Slowest relaxation of a stirred mixture of 4 species

N particles react by
A + C ⇌ A + D, k = 1 forward, 3 back
A + C ⇌ 2B, k = 3 forward, 2 back
A + D ⇌ 2B, k = 9 forward, 2 back
2C ⇌ C + D, k = 2 forward, 6 back
C + D ⇌ 2D, k = 1 forward, 3 back
at rates k·nn′/N, or k·n(n − 1)/N for like reactants. Bound the master equation's least nonzero decay rate Δ, over all compositions, as N → ∞.

All bounds are rounded outwards (lower ones down, upper ones up). The percentage width comes from the printed bounds.

Write dp/dt = −Hp/N. Detailed balance holds at A:B:C:D = 2:3:3:1, so H is similar to a sum of positive terms hᵢⱼ, one for each pair of particles. It conserves n(B) + 2n(C) + 2n(D). Two particles: H = [[4,−3,−4], [−1,12,−4], [−3,−9,8]] on AC,AD,BB; H = [[4,−6,0], [−4,7,−6], [0,−1,6]] on CC,CD,DD; and H = 0 on any other pair. So a pair term has norm at most 16.359.

Upper bounds. The fractions obey a′ = −3ac − 9ad + 4b², b′ = 6ac + 18ad − 8b², c′ = −4ac + 3ad + 2b² − 2c² + 5cd + 3d², d′ = ac − 12ad + 2b² + 2c² − 5cd − 3d². Near an equilibrium, linear observables are eigenfunctions up to an error of order 1/√N, so each nonzero eigenvalue x of the linearized dynamics is at least Δ. Among the species present, its matrix is minus the Jacobian. For absent species it is instead minus the rate matrix of one such particle in that background, which counts as lost when a reaction leaves two of them. A search for equilibria with low x gave these examples. By composition A:B:C:D,
1:0:0:0 has [[0,0,0,0], [0,0,0,0], [0,0,4,−3], [0,0,−1,12]], x²(x² − 16x + 45) = 0, so Δ ≤ 8 − √19 ≤ 3.64111.
0:0:3:1 has [[18,0,0,0], [0,0,0,0], [0,0,7,−21], [0,0,−7,21]]/4, x²(2x − 9)(x − 7) = 0, so Δ ≤ 9/2.
2:3:3:1 has [[6,−8,2,6], [−12,16,−4,−12], [3,−4,5,−9], [3,−4,−3,15]]/3, x²(9x² − 126x + 400) = 0, so Δ ≤ (21 − √41)/3 ≤ 4.866.
1:3:6:2 has [[12,−8,1,3], [−24,16,−2,−6], [6,−4,6,−15], [6,−4,−5,18]]/4, x²(16x² − 208x + 649) = 0, so Δ ≤ (26 − 3√3)/4 ≤ 5.201.

Lower bounds. H² sums products of pair terms that coincide (≥ 0), share one particle (T) or are disjoint (R ≥ 0). If T + tR ≥ κH for n particles and some fixed t, averaging over the n-subsets of N particles gives T + tR(n − 3)/(N − 3) ≥ κH(N − 2)/(n − 2). For large N the left side is at most H², so Δ ≥ κ/(n − 2). For n = 3, κ is the least generalized eigenvalue away from the zero mode. On the classes of connected states on which H acts:
AAC,AAD,ABB: H = [[8,−6,−4], [−2,24,−4], [−6,−18,8]], T = [[38,−96,−4], [−32,294,−44], [−6,−198,48]], κ² − 16κ + 45 = 0, κ = 8 − √19
ABC,ABD,BBB: H = [[4,−3,−12], [−1,12,−12], [−3,−9,24]], T = [[24,72,−192], [24,72,−192], [−48,−144,384]], κ(κ − 16) = 0, κ = 0
ACC,ACD,ADD,BBC,BBD: H = [[12,−9,0,−4,0], [−6,23,−12,−4,−4], [0,−2,30,0,−4], [−6,−9,0,8,0], [0,−3,−18,0,8]], T = [[120,−201,72,−8,36], [−134,362,−462,−24,−40], [8,−77,588,8,−68], [−12,−54,108,12,36], [18,−30,−306,12,36]], 21κ⁴ − 711κ³ + 4621κ² + 26119κ − 124782 = 0, κ = −5.413
BCC,BCD,BDD: H = [[4,−6,0], [−4,7,−6], [0,−1,6]], T = [[0,0,0], [0,0,0], [0,0,0]], κ² = 0, κ = 0
CCC,CCD,CDD,DDD: H = [[12,−12,0,0], [−12,18,−18,0], [0,−6,20,−18], [0,0,−2,18]], T = [[168,−228,180,0], [−228,378,−474,216], [60,−158,344,−450], [0,8,−50,234]], κ³ − 42κ² + 521κ − 1856 = 0, κ = 6.217
That proves nothing.
For n = 4, t = 1, κ is the least generalized eigenvalue away from the zero mode. On the worst classes of connected states on which H acts:
AAAC,AAAD,AABB: H = [[12,−9,−4], [−3,36,−4], [−9,−27,8]], T + R = [[114,−288,−8], [−96,882,−88], [−18,−594,96]], κ² − 32κ + 180 = 0, κ = 16 − 2√19
AACC,AACD,AADD,ABBC,ABBD,BBBB: H = [[20,−12,0,−4,0,0], [−8,39,−18,−4,−4,0], [0,−3,54,0,−4,0], [−12,−18,0,12,−3,−24], [0,−6,−36,−1,20,−24], [0,0,0,−3,−9,48]], T + R = [[380,−546,180,−44,60,96], [−364,1260,−1404,−92,−116,192], [20,−234,2340,16,−208,96], [−132,−414,432,196,204,−1152], [60,−174,−1872,68,492,−1152], [36,108,324,−144,−432,1920]], κ = 4.148
ABCC,ABCD,ABDD,BBBC,BBBD: H = [[12,−9,0,−12,0], [−6,23,−12,−12,−12], [0,−2,30,0,−12], [−6,−9,0,24,0], [0,−3,−18,0,24]], T + R = [[168,−129,72,−216,108], [−86,458,−318,−264,−312], [8,−53,732,24,−396], [−108,−198,108,420,108], [18,−78,−594,36,492]], 21κ⁴ − 1383κ³ + 30733κ² − 249977κ + 422578 = 0, κ = 2.254
ACCC,ACCD,ACDD,ADDD,BBCC,BBCD,BBDD: H = [[24,−15,0,0,−4,0,0], [−15,38,−24,0,−4,−4,0], [0,−8,48,−27,0,−4,−4], [0,0,−3,54,0,0,−4], [−9,−9,0,0,12,−6,0], [0,−6,−18,0,−4,15,−6], [0,0,−3,−27,0,−1,14]], T + R = [[624,−750,324,0,−48,84,0], [−750,1478,−1758,540,−48,−56,120], [108,−586,2064,−2376,48,−140,−80], [0,20,−264,2430,0,16,−184], [−108,−108,324,0,88,−60,0], [126,−84,−630,648,−40,160,−24], [0,30,−60,−1242,0,−4,168]], κ = 2.542
BCCC,BCCD,BCDD,BDDD: H = [[12,−12,0,0], [−12,18,−18,0], [0,−6,20,−18], [0,0,−2,18]], T + R = [[168,−228,180,0], [−228,378,−474,216], [60,−158,344,−450], [0,8,−50,234]], κ³ − 42κ² + 521κ − 1856 = 0, κ = 6.217
So Δ ≥ 1.12.

Lower bounds on Δ as n grows. Knabe's version uses only the n-particle gap ε and the pair term's norm, and the other columns are κ/(n − 2):
n | largest matrix | gap ε of H ≥ | Knabe (ε − 16.359)/(n − 2) | t = 0 | t = 1 | t = 100 | seconds
3 | 5 | 5.022 | none | fails (≈ −5.4) | fails (≈ −5.4) | fails (≈ −5.4) | 0.02
4 | 7 | 9.841 | none | fails (≈ −0.69) | 1.12 | 1.12 | 0.06
5 | 9 | 15.22 | none | 1.41 | 2.56 | 3.64110 | 0.07
7 | 15 | 25.52 | 1.8322 | 2.35 | 3.572 | 3.64110 | 0.1
10 | 26 | 38.43 | 2.75 | 2.91 | 3.64110 | 3.64110 | 0.2
15 | 51 | 56.7 | 3.10 | 3.25 | 3.64110 | 3.64110 | 0.4
25 | 126 | 93.16 | 3.33 | 3.48 | 3.64110 | 3.64110 | 1

So 3.64110 ≤ Δ ≤ 3.64111, a width of under 0.001% of the upper bound. A worst state (uncertified) at n = 25, t = 100 has mean composition 96:<1:4:<1%, against 100:0:0:0% for the best equilibrium above.